Lower bounds from smaller clusters, for charges (+2, −1, −2, +1) of masses (2, 1.5, 1.5, 1) in a plane

Four point charges move in a continuous plane, with H = Σ pᵢ²/2mᵢ + Σᵢ<ⱼ qᵢqⱼ/rᵢⱼ and ħ = 1. Particles 1 to 4 have charges +2, −1, −2, +1 and masses 2, 1.5, 1.5, 1. E is the bottom of the spectrum, at zero total momentum. Labels such as 12 name groups of particles. Bound E by splitting H.

Bounds are rounded outwards (lower ones down, upper ones up). Gaps, and percentages of them, come from the printed numbers.

If H is split into pieces, E is at least the sum of their ground energies. An attraction −g/r with kinetic energy νk²/2, where the momentum k is conjugate to the separation, has the ground energy −2g²/ν. An isolated pair has ν = 1/mᵢ + 1/mⱼ:
attracting pairs | g | ν | energy alone
12 | 2 | 7/6 | −48/7
13 | 4 | 7/6 | −192/7
24 | 1 | 5/3 | −1.2
34 | 2 | 5/3 | −4.8

Drop the repulsions (14, 23) and divide each particle's kinetic energy equally among its attractions. Rounded down, the pairs get ν₁₂ = ν₁₃ = 7/12; ν₂₄ = ν₃₄ = 5/6, so E ≥ −2[4/(7/12) + 16/(7/12) + 1/(5/6) + 4/(5/6)] ≥ −80.572. Better, particle 1 gives all to 13; 2 gives all to 12; 3 gives all to 13; 4 gives 0.33 to 24 and 0.67 to 34. Then ν₁₂ = 2/3; ν₁₃ = 7/6; ν₂₄ = 0.33; ν₃₄ = 0.67, and E ≥ −2[4/(2/3) + 16/(7/6) + 1/0.33 + 4/0.67] ≥ −57.430.

At zero total momentum p₁ can be eliminated, and any combination Σcₙpₙ with cⱼ − cᵢ = 1 (and c₁ = 0) is conjugate to the separation of i and j. A semidefinite program picks
k₁₂ = p₂ + 0.134p₃ + 0.335p₄, ν₁₂ = 0.92
k₁₃ = 0.356p₂ + p₃ + 0.504p₄, ν₁₃ = 1.131
k₂₄ = −0.365p₂ + 0.031p₃ + 0.635p₄, ν₂₄ = 0.62
k₃₄ = 0.135p₂ − 0.126p₃ + 0.874p₄, ν₃₄ = 1.123
To three decimals, Σνk² is 1.166p₂² + 1.166p₃² + 1.498p₄² + p₂·p₃ + p₂·p₄ + p₃·p₄, and twice the kinetic energy is 1.167p₂² + 1.167p₃² + 1.5p₄² + p₂·p₃ + p₂·p₄ + p₃·p₄. Unrounded, the latter minus the former is positive semidefinite. So E ≥ −2[4/0.92 + 16/1.131 + 1/0.62 + 4/1.123] ≥ −47.339.

A triple can also keep part of a repulsion. Each takes a positive part of the kinetic form, which fixes its three ν (rounded here, with their shares of the isolated values; the rest of each is spent in triples that lack that pair). Its energy is at least inf (hφ)/φ for its Hamiltonian h and any φ > 0 (Barta). Here log φ is a polynomial of 255 terms in compactified distances, and Bernstein expansions verify the infimum. With optimized shares:
123: potential −1.88/r₁₂ − 2.2/r₁₃ + 1.94/r₂₃, with ν₁₂ = 0.7972 (68%), ν₁₃ = 0.6402 (55%), ν₂₃ = 0.5219 (39%). Its pair 13 alone would have −15.12, and the triple is above −15.2621.
124: potential −0.12/r₁₂ − 0.6/r₂₄ + 0.14/r₁₄, with ν₁₂ = 0.2214 (19%), ν₂₄ = 0.8132 (49%), ν₁₄ = 0.1970 (13%). Its pair 24 alone would have −0.8854, and the triple is above −0.9056.
134: potential −1.8/r₁₃ − 1.92/r₃₄ + 1.86/r₁₄, with ν₁₃ = 0.5263 (45%), ν₃₄ = 1.0215 (61%), ν₁₄ = 0.5275 (35%). Its pair 13 alone would have −12.31, and the triple is above −12.5474.
234: potential −0.4/r₂₄ − 0.08/r₃₄ + 0.06/r₂₃, with ν₂₄ = 0.5678 (34%), ν₃₄ = 0.2729 (16%), ν₂₃ = 0.0604 (4.5%). Its pair 24 alone would have −0.5636, and the triple is above −0.6129.
So E ≥ −15.2621 − 0.9056 − 12.5474 − 0.6129 ≥ −29.328.

From above, 200 correlated Gaussians give E ≤ −28.662, in ball arithmetic. Relative to that energy:
pieces | E ≥ | gap | seconds
pairs, equal shares | −80.572 | 181% | –
pairs, tuned shares | −57.430 | 100% | –
pairs, mixed momenta | −47.339 | 65% | 0.03
triples | −29.328 | 2.3% | 170
Thus −29.328 ≤ E ≤ −28.662, from the row for triples. Triples close 96% of the gap that pairs leave.

The rest is uncertified. The triples' own trial energies add up to −29.118, so up to about 32% of their gap comes from bounding them, and the rest from the splitting. With the repulsions dropped, the best triples would give about −46.4. In the Gaussian state the repulsion is 1.96 (14) and 2.12 (23), or 22% of the pairs' gap of 18.677. Each triple's mean in that state exceeds its bound. The last column is the loss, relative to |E|, of the best splitting without that triple and its copies.
triple | mean | excess, over all copies | loss without it
123 | −15.0312 | 0.2309 | 24%
124 | −0.8309 | 0.0747 | under 0.5%
134 | −12.2445 | 0.3029 | 18%
234 | −0.5554 | 0.0575 | under 0.5%

The relaxations' optimal ⟨1/r⟩, beside the Gaussian state's:
pairs | coupling | pairs' optimum | triples' optimum | Gaussians
12 | −2 | 8.70 | 2.6 | 1.18
13 | −4 | 14.1 | 13 | 13.6
14 | +2 | dropped | 1.8 | 0.979
23 | +2 | dropped | 1.9 | 1.06
24 | −1 | 6.45 | 2.8 | 2.41
34 | −2 | 7.12 | 2.2 | 1.04